Glauber dynamics of a lattice gas on the breathing pyrochlore lattice

Every site of the breathing pyrochlore lattice (each site has 3 up-tetrahedron bonds and 3 down-tetrahedron bonds) has a particle (●) or none (○). A configuration's weight has a factor 3/2 per up-tetrahedron bond with both ends occupied, 1/2 per down-tetrahedron bond with both ends occupied and 2/3 per particle. At rate 1 each site is redrawn given the rest. Bound the generator's least nonzero decay rate Δ, for all large periodic systems whose sides are multiples of 6 cells.

All bounds and ranges are rounded outwards (lower limits down, upper ones up). The percentage width comes from the printed bounds.

Dobrushin's bound. A one-site difference between two coupled copies heals at rate 1. It spreads to a neighbour no faster than its influence, the total variation by which it changes that neighbour's law. So Δ ≥ 1 − Σ influence. Throughout, outside neighbours are treated as independent, even if shared or adjacent, which only adds cases. A site's law, as one neighbour (the partner) changes, with one row for each value of its odds:
other neighbours | odds ●:○ without the partner | P(●) if the partner is ●, ○ | influence
up-tetrahedron bond (largest only):
up-tetrahedron ●●, down-tetrahedron ●●○ | 3:8 | 9/25, 3/11 | 24/275
up-tetrahedron ●●, down-tetrahedron ●○○ | 3:4 | 9/17, 3/7 | 12/119
up-tetrahedron ●●, down-tetrahedron ○○○ | 3:2 | 9/13, 3/5 | 6/65
up-tetrahedron ●○, down-tetrahedron ●●○ | 1:4 | 3/11, 1/5 | 4/55
up-tetrahedron ●○, down-tetrahedron ●○○ | 1:2 | 3/7, 1/3 | 2/21
up-tetrahedron ●○, down-tetrahedron ○○○ | 1:1 | 3/5, 1/2 | 1/10
up-tetrahedron ○○, down-tetrahedron ●○○ | 1:3 | 1/3, 1/4 | 1/12
up-tetrahedron ○○, down-tetrahedron ○○○ | 2:3 | 1/2, 2/5 | 1/10
down-tetrahedron bond (largest only):
up-tetrahedron ●●●, down-tetrahedron ●● | 9:16 | 9/41, 9/25 | 144/1025
up-tetrahedron ●●●, down-tetrahedron ●○ | 9:8 | 9/25, 9/17 | 72/425
up-tetrahedron ●●●, down-tetrahedron ○○ | 9:4 | 9/17, 9/13 | 36/221
up-tetrahedron ●●○, down-tetrahedron ●○ | 3:4 | 3/11, 3/7 | 12/77
up-tetrahedron ●●○, down-tetrahedron ○○ | 3:2 | 3/7, 3/5 | 6/35
up-tetrahedron ●○○, down-tetrahedron ●○ | 1:2 | 1/5, 1/3 | 2/15
up-tetrahedron ●○○, down-tetrahedron ○○ | 1:1 | 1/3, 1/2 | 1/6
up-tetrahedron ○○○, down-tetrahedron ○○ | 2:3 | 1/4, 2/5 | 3/20
Here 1 − (3·12/119 + 3·6/35) gives Δ ≥ 109/595.

Pairs. Minus the generator is a sum H of projectors hₓ = 1 − (conditional average over site x), which commute unless adjacent, so H² ≥ H + Σ{h,h′} over bonds. Also {h,h′} ≥ −c(h + h′), with c the two sites' maximal correlation given the rest. The largest distinct values:
bond | their odds without each other | joint weights | c²
up-tetrahedron | 3:4, 3:4 | [[27,24], [24,32]] | 288²/(51·56·51·56) = 144/14161
down-tetrahedron | 3:2, 3:2 | [[9,12], [12,8]] | 72²/(21·20·21·20) = 36/1225
So the largest c on each bond equals the largest influence, and this gains nothing on Dobrushin.

The coefficient of h may depend on the other sites, which h leaves alone. An exact check shows {h,h′} + ah + a′h′ ≥ 0 with these a, listed by the site's odds without its partner, for partner ●, ○:
up-tetrahedron bond: 3:16 → 0.038, 0.076; 3:8 → 0.067, 0.098; 3:4 → 0.085, 0.119; 3:2 → 0.075, 0.125; 1:8 → 0.012, 0.094; 1:12 → −0.005, 0.099; 2:3 → 0.075, 0.123; 1:4 → 0.046, 0.089; 1:6 → 0.027, 0.088; 1:2 → 0.072, 0.111; 1:3 → 0.056, 0.102; 1:1 → 0.082, 0.125
down-tetrahedron bond: 9:16 → 0.202, 0.122; 9:8 → 0.198, 0.149; 9:4 → 0.163, 0.164; 3:8 → 0.206, 0.096; 3:4 → 0.216, 0.128; 3:2 → 0.199, 0.143; 1:4 → 0.178, 0.077; 1:6 → 0.14, 0.06; 2:3 → 0.232, 0.117; 1:2 → 0.218, 0.109; 1:3 → 0.196, 0.091; 1:1 → 0.222, 0.131
Over its bonds, a site's a add up, for example, to 0.098 + 2·0.046 + 0.096 + 2·0.216 = 0.718 amid up-tetrahedron ●●○, down-tetrahedron ●●○; 0.119 + 2·0.072 + 2·0.128 + 0.199 = 0.718 amid up-tetrahedron ●●○, down-tetrahedron ●○○; 0.125 + 2·0.082 + 3·0.143 = 0.718 amid up-tetrahedron ●●○, down-tetrahedron ○○○; 2·0.089 + 0.027 + 0.077 + 2·0.218 = 0.718 amid up-tetrahedron ●○○, down-tetrahedron ●●○; 2·0.111 + 0.056 + 2·0.109 + 0.222 = 0.718 amid up-tetrahedron ●○○, down-tetrahedron ●○○; 0.075 + 2·0.125 + 3·0.131 = 0.718 amid up-tetrahedron ●○○, down-tetrahedron ○○○; 3·0.102 + 0.232 + 2·0.091 = 0.72 amid up-tetrahedron ○○○, down-tetrahedron ●○○. The largest possible sum is 0.72, so Δ ≥ 0.28.

Clusters. A semidefinite program shares the products in H² among the bonds and the connected sets of k sites, so that each set's Σb{h,h′} + Σah is ≥ 0 for every boundary. Then Δ ≥ 1 − Σa, summed over the sets that contain a site.
k | shapes | boundary cases | Δ ≥ (each a constant) | Δ ≥ (each a depends on the neighbours) | unknowns in the latter | seconds
2 | 2 | 156 | 0.183 | 0.285 | 48 | 0.1
3 | 3 | 1692 | 0.446 | 0.495 | 185 | 4
Without the positive products of non-neighbours, k = 3 gives 0.495.

Upper bound. Δ ≤ ⟨H²⟩/⟨H⟩ for any test function. Take Σεₓuₓ, with u = 1, 0 on ●, ○ and ε having phases in multiples of π/3 whose differences have mean cosine 1 on up-tetrahedron bonds and −1/3 on down-tetrahedron bonds (averaging over the pattern's symmetric images gives every such bond that mean). With dₓ = hₓuₓ, the ratio is 1 + 2Σ_bonds Re(ε*ε′)⟨dd′⟩/Σ_sites |ε|²⟨d²⟩. Each average lies between its extremes over all boundary conditions of a surrounding patch:
patch | ⟨d²⟩ | ⟨dd′⟩ up-tetrahedron | ⟨dd′⟩ down-tetrahedron | Δ ≤
10 sites (0.03 s) | 0.17 to 0.224 | −0.0207 to −0.0125 | 0.0205 to 0.0346 | 0.742
14 sites (0.03 s) | 0.176 to 0.222 | −0.0203 to −0.0134 | 0.0211 to 0.0342 | 0.724
20 sites (0.6 s) | 0.188 to 0.218 | −0.0198 to −0.0146 | 0.0224 to 0.0334 | 0.697
Per cell, the last is 1 + (−12·0.0146 − 4·0.0224)/(4·0.218). So 0.495 ≤ Δ ≤ 0.697, a width of 29% of the upper bound.